26 spin-polarized electrons on Haldane's sphere at 2l = 54 with V₁ repulsion

N = 26 spin-polarized electrons share the 55 orbitals of one Landau level on a sphere, a finite shell with l = 27. That is one flux quantum above the value 2l = 2 N + 1 of the anti-Pfaffian ν = 1/2 state. With n_m the number of pairs of angular momentum 2l − m (m odd), and Haldane's pseudopotentials V_m as coefficients,
H = n₁.
Bound the ground-state energy E.

Bounds are rounded outwards (lower ones down, upper ones up). Gaps come from the printed numbers.

The 27 numbers n_m ≥ 0 sum to 325. Spread evenly over the pair states they give 23.42, the mean energy of all 3.6×10¹⁵ states. The occupations 1000011111100000000011111111100000000011111110000001110 of the L_z orbitals give E ≤ 14.08. An unrestricted determinant (1 s) gives E ≤ 12.68. Gaps to the best upper bound are given as shares of the 10.74 gained below that mean.

Minimizing ⟨H⟩ over mean n_m, under conditions that every state obeys, bounds E from below. The rank-k density multipole has the square G_k = 26 + 2 Σ R_k(m) n_m ≥ 0, where the 6j symbol in R_k(m) = 55(−1)^m{27 27 54−m; 27 27 k} makes it a polynomial in x = (54 − m)(55 − m)/1512 − 1: R₁ = x, R₂ = (1512 x² + x − 504)/1007.
The G_k with k ≤ 54 leave the bound at the trivial 0. So does the full linear program (8 s), which leaves a gap of 118%.

For cubic O, O†O + OO† has no three-body part, so it constrains the n_m too. Its positivity for O = a†a†a† (T1: 77 blocks up to 9×9, 0.3 s) gives 3.61 (gap 84%). Adding O = a†a†a (T2: 81 blocks up to 27×27, 2 s) gives 7.08 (gap 52%). In all, 7.08 ≤ E ≤ 12.68, with the lower bound from the run with T2, whose own certificate isn't printed.

The mean n_m for m ≤ 19 at each optimum, and the structure factor from all the unrounded n_m (uncertified):
m | x | spread evenly | linear program | + T1, T2 | best trial
1 | 0.89 | 23.42 | 0 | 7.08 | 12.67
3 | 0.75 | 22.54 | 56.46 | 38.76 | 29.66
5 | 0.62 | 21.67 | 13.44 | 21.19 | 23.53
7 | 0.49 | 20.79 | 0 | 13.10 | 15.91
9 | 0.37 | 19.92 | 28.57 | 17.71 | 17.98
11 | 0.25 | 19.04 | 19.57 | 25.20 | 22.15
13 | 0.14 | 18.16 | 36.29 | 21.48 | 22.30
15 | 0.03 | 17.29 | 9.14 | 18.63 | 18.78
17 | −0.07 | 16.41 | 20.87 | 14.02 | 14.81
19 | −0.17 | 15.54 | 2.75 | 13.24 | 12.90
G_k/26 for k = 1, …, 12, linear program: 0, 0, 0, 0, 0, 0, 0, 0.85, 3.27, 3.21, 0.46, 2.20.
+ T1, T2: 0.001, 0.03, 0.06, 0.12, 0.21, 0.33, 0.54, 1.06, 2.12, 1.57, 1.07, 0.80.
Best trial: 0.04, 0.11, 0.20, 0.30, 0.40, 0.50, 0.60, 0.81, 1.75, 0.93, 0.74, 0.69.

Adding ⟨H⟩ ≤ 12.68 and extremizing each quantity proves that every ground state has 20.89 ≤ ⟨n₃⟩ ≤ 40.32, 3.36 ≤ ⟨G₉⟩ ≤ 80.76 and G₁ ≤ 34.8. As L(L + 1) = 756 G₁, its angular momentum is L ≤ 161, out of a possible 377.